The spin of six strongly repelling electrons on a seven-site cluster with 13 bonds

The seven sites have one orbital each, and the 13 bonds are 1–2–…–7, 1–5, 1–6, 2–6, 3–6, 4–6, 4–7 and 5–7. The Hamiltonian is H = −t Σ hᵢⱼ + U Σ nᵢ↑nᵢ↓, where hᵢⱼ = Σσ (c†ᵢσ cⱼσ + h.c.) hops along a bond. Here t = −1, so energies are in units of |t|.

This finite Hubbard model holds six electrons, and E(S) is its lowest energy with total spin S. Which spin does the ground state have at large U, and from which U on can that be proved?

Each U that suffices for the proof is rounded up, as are bounds marked ≤, and any U up to which a trial state wins is rounded down. Ratios and percentages come from the printed numbers.

The one-electron levels are −1.823366, −1.618034, −1.509187, −0.778695, 0.618034, 1.190175 and 3.921072. The fully polarized state fills the lowest six, for an energy of −3.9211 at any U. There is one hole, and the product of the matrix elements −t is positive around every loop, so Nagaoka's theorem puts that state among the lowest at U = ∞. Let T be the hopping, P project on states with no doubly occupied site, and Q = 1 − P. At U = ∞ only PTP is left.

S | multiplets in P | in Q | lowest of T | lowest of PTP
0 | 35 | 455 | −9.9012 | −3.5178
1 | 63 | 525 | −9.1707 | −3.6304
2 | 35 | 105 | −6.9346 | −3.7740
3 | 7 | 0 | −3.9211 | −3.9211

The septet wins at U = ∞, and since that state feels no repulsion, its energy E* ≈ −3.9211 is an upper bound at every U. For another spin, let γ be the height of PTP above E*, and κ the depth of T below E*, so that Q(H − E*)Q ≥ U − κ. With B = QTP, the Schur complement shows that this spin lies above E* once U > κ + ‖B(PTP − E*)⁻¹B†‖, and more crudely once U > κ + ‖B‖²/γ. For S = 2 the crude value is about 3.0135 + 17.14/0.1471. Keeping all of QHQ gives the exact U at which the spin passes E*. Each value is rounded up and verified (0.4 s in all), and covers every larger U.

S | κ | γ | ‖B‖² | U that suffices: crude | with the resolvent | with all of QHQ
0 | 5.9801 | 0.4033 | 26.48 | 71.7 | 34.5 | 27.4
1 | 5.2496 | 0.2907 | 23.95 | 87.7 | 35 | 28.7
2 | 3.0135 | 0.1471 | 17.14 | 120 | 35.5 | 31.3

So the ground state is a septet for every U ≥ 31.3. The crude test asks for 3.8 times that, and the resolvent for 1.13 times. Trial states show where full polarization fails. Moving the top electron to the lowest orbital with its spin reversed gains 3.0135, and costs U times the double occupancy Σ⟨nᵢ↑⟩⟨nᵢ↓⟩ = 2×0.8047×0.2477 + 0.5489×0.1118 + 2×0.7313×0.0351 + 0.7139×0.1488 + 0.6652×0.1739 ≈ 0.733. A Gutzwiller factor g on the doubly occupied amplitudes trades one for the other.

g | ⟨T⟩ − E* ≤ | double occupancy ≤ | beats E* for U <
1 | −3.0135 | 0.73320 | 4.11
0.7 | −2.8512 | 0.57384 | 4.96
0.5 | −2.3864 | 0.40724 | 5.85
0.3 | −1.3512 | 0.19829 | 6.81
0.2 | −0.5736 | 0.09904 | 5.79
0.1 | 0.3222 | 0.02675 | never

The best state with one reversed spin beats E* up to U = 31.2. The threshold for full polarization therefore lies between 31.2 and 31.3. The table's best Gutzwiller state gets to 22% of the latter. Uncertified values of E(S) − E*, for the spins that depend on U, are:

U | S = 0 | S = 1 | S = 2
1 | −4.707 | −4.245 | −2.331
2 | −3.719 | −3.417 | −1.773
5 | −1.974 | −1.802 | −0.839
10 | −0.796 | −0.727 | −0.334
20 | −0.154 | −0.145 | −0.085
50 | 0.185 | 0.130 | 0.056
100 | 0.294 | 0.211 | 0.102

Other electron numbers N < 7 go the same way.

N | E* | other S | κ | γ | ‖B‖² | U with the resolvent | with all of QHQ
2 | −3.4414 (S = 1) | 0 | 0.2053 | 0.2309 | 16.75 | 5.68 | 2.03
3 | −4.9506 (S = 3/2) | 1/2 | 0.3142 | 0.3414 | 18.19 | 5.52 | 1.84
4 | −5.7293 (S = 2) | 0 | 1.1535 | 0.5795 | 24.23 | 9.35 | 5.13
4 | the same | 1 | 1.0447 | 0.3154 | 19.08 | 11.4 | 7.53
5 | −5.2099 (S = 3/2) | 1/2 | 3.1821 | 0.1322 | 24.69 | 48 | 42.8
5 | the same | 5/2 | −0.0987 | 0.0987 | 0.00 | 0 | 0